Charge transfer with three strictly correlated electrons on 7 sites of a square lattice

A finite lattice model has three electrons, at most one per site. The sites are A (0,0), B (0,1), C (0,2), D (3,0), E (3,1), F (2,2), G (3,2):

  A     D
  B     E
  C   F G

The screened pair energy 200 exp(−r/2)/r is rounded to w = 121, 70, 37, 29, 17, 15, 13, 9 at squared distances r² = 1, 2, 4, 5, 8, 9, 10, 13. For 0 ≤ x ≤ 0.7 the mean occupations are ρ = A 0.1 + x, B 0.1 + x, C 0.2, D 0.3, E 0.6, F 0.7 − x, G 1 − x. A plan is a mixture of configurations (lists of occupied sites) with these means, and V(x) is the least mean repulsion of any plan.

The pair energies are
    B   C  D   E  F   G
A 121  37 15  13 17   9
B     121 13  15 29  13
C          9  13 37  15
D            121 29  37
E                70 121
F                   121

Lower bounds. For a potential u on the sites, let c be the least of repulsion minus summed u over the 35 configurations. Averaging over a plan gives V(x) ≥ c + Σ u_i ρ_i(x), a line of slope u_A + u_B − u_F − u_G. Each u below is optimal at the stated x, and a configuration that attains c is in brackets.
1. At x = 0, u = (0, 14, 14, 40, 165, 177, 212) has c = 100 − 342 = −242 (AEF) and Σuρ = 451.1 − 375x, so V ≥ 209.1 − 375x.
2. At x = 0.7, u = (84, 90, 4, 4, 6, 4, 0) has c = 149 − 180 = −31 (ABE) and Σuρ = 25.8 + 170x, so V ≥ −5.2 + 170x.
3. Lines 1 and 2 cross at x ≈ 0.39, where u = (0, 6, 4, 0, 86, 41, 84) has c = 63 − 90 = −27 (ACE) and Σuρ = 165.7 − 119x, so V ≥ 138.7 − 119x.
4. Lines 1 and 3 cross at x ≈ 0.28, where u = (0, 14, 12, 40, 126, 138, 173) has c = 100 − 264 = −164 (AEF) and Σuρ = 361 − 297x, so V ≥ 197 − 297x.
5. Lines 2 and 3 cross at x ≈ 0.50, where u = (80, 94, 8, 0, 86, 45, 80) has c = 149 − 260 = −111 (ABE) and Σuρ = 182.1 + 49x, so V ≥ 71.1 + 49x.
6. Lines 1 and 4 cross at x ≈ 0.16, where u = (0, 14, 14, 40, 128, 140, 175) has c = 100 − 268 = −168 (AEF) and Σuρ = 366 − 301x, so V ≥ 198 − 301x.
7. Lines 3 and 4 cross at x ≈ 0.33, where u = (0, 14, 12, 0, 86, 98, 133) has c = 61 − 145 = −84 (ACG) and Σuρ = 257 − 217x, so V ≥ 173 − 217x.
8. Lines 3 and 5 cross at x ≈ 0.40, where u = (80, 94, 12, 0, 86, 49, 84) has c = 143 − 258 = −115 (ABG) and Σuρ = 189.7 + 41x, so V ≥ 74.7 + 41x.
9. Lines 2 and 5 cross at x ≈ 0.63, where u = (84, 86, 0, 4, 43, 37, 37) has c = 149 − 213 = −64 (ABE) and Σuρ = 106.9 + 96x, so V ≥ 42.9 + 96x.

Upper bounds. At both ends, and wherever the highest line changes, a plan attains it:
x = 0: 0.3 DFG + 0.3 EFG + 0.2 CEG + 0.1 AFG + 0.1 BEG costs 0.3·187 + 0.3·312 + 0.2·149 + 0.1·147 + 0.1·149 = 209.1.
Lines 1 and 6, x = 11.1/74 = 0.15: 0.3 DFG + 0.25 BEG + 0.2 CEG + 0.15 AEF + 0.1 AFG costs 0.3·187 + 0.25·149 + 0.2·149 + 0.15·100 + 0.1·147 = 152.85.
Lines 6 and 4, x = 1/4 = 0.25: 0.35 BEG + 0.25 AEF + 0.2 CDG + 0.1 AFG + 0.1 DFG costs 0.35·149 + 0.25·100 + 0.2·61 + 0.1·147 + 0.1·187 = 122.75.
Lines 4 and 7, x = 24/80 = 0.3: 0.3 AEF + 0.3 BEG + 0.2 CDG + 0.1 AFG + 0.1 BDG costs 0.3·100 + 0.3·149 + 0.2·61 + 0.1·147 + 0.1·63 = 107.9.
Lines 7 and 3, x = 34.3/98 = 0.35: 0.35 AEF + 0.25 BEG + 0.2 BDG + 0.1 ACG + 0.1 CDG costs 0.35·100 + 0.25·149 + 0.2·63 + 0.1·61 + 0.1·61 = 97.05.
Lines 3 and 8, x = 64/160 = 0.4: 0.3 AEF + 0.3 BDG + 0.2 BEG + 0.1 ACE + 0.1 ACG costs 0.3·100 + 0.3·63 + 0.2·149 + 0.1·63 + 0.1·61 = 91.1.
Lines 8 and 5, x = 3.6/8 = 0.45: 0.3 BDG + 0.25 AEF + 0.2 ACE + 0.15 BEG + 0.1 ABG costs 0.3·63 + 0.25·100 + 0.2·63 + 0.15·149 + 0.1·143 = 93.15.
Lines 5 and 9, x = 28.2/47 = 0.6: 0.3 ABE + 0.3 BDG + 0.2 ACE + 0.1 ABG + 0.1 AEF costs 0.3·149 + 0.3·63 + 0.2·63 + 0.1·143 + 0.1·100 = 100.5.
Lines 9 and 2, x = 48.1/74 = 0.65: 0.4 ABE + 0.25 BDG + 0.2 ACE + 0.1 ABG + 0.05 ADF costs 0.4·149 + 0.25·63 + 0.2·63 + 0.1·143 + 0.05·61 = 105.3.
x = 0.7: 0.5 ABE + 0.2 BDG + 0.1 ABG + 0.1 ACD + 0.1 ACE costs 0.5·149 + 0.2·63 + 0.1·143 + 0.1·61 + 0.1·63 = 113.8.
Mixing neighbouring plans attains it in between, so V is exact throughout. Its greatest sag below its end-to-end chord is 64.4, and relative to that the largest gap was 47% with 2 lines, 25% with 3 or 4, 3.4% with 5 or 6 and 2.2% with 7 or 8.

At a kink two potentials are optimal, so their difference stops a combination of counts n from fluctuating:
x | slope | in every optimal plan
0.15 | −375 → −301 | n(EFG) = 2
0.25 | −301 → −297 | n(ABD) = 1
0.3 | −297 → −217 | n(ABC) = 1
0.35 | −217 → −119 | 57n(F) + 49n(G) + 8n(BC) = 57, and also n(FG) = 1
0.4 | −119 → 41 | 11n(B) + 10n(A) + n(CF) = 11, and also n(AB) = 1
0.45 | 41 → 49 | n(CFG) = 1
0.6 | 49 → 96 | 12n(AD) − 35n(EG) = −23
0.65 | 96 → 170 | 41n(BC) + 37n(AD) + 4n(F) = 78, and also n(EFG) = 1
For any bias b between −119 and 41, V(x) − bx is least at x = 0.4.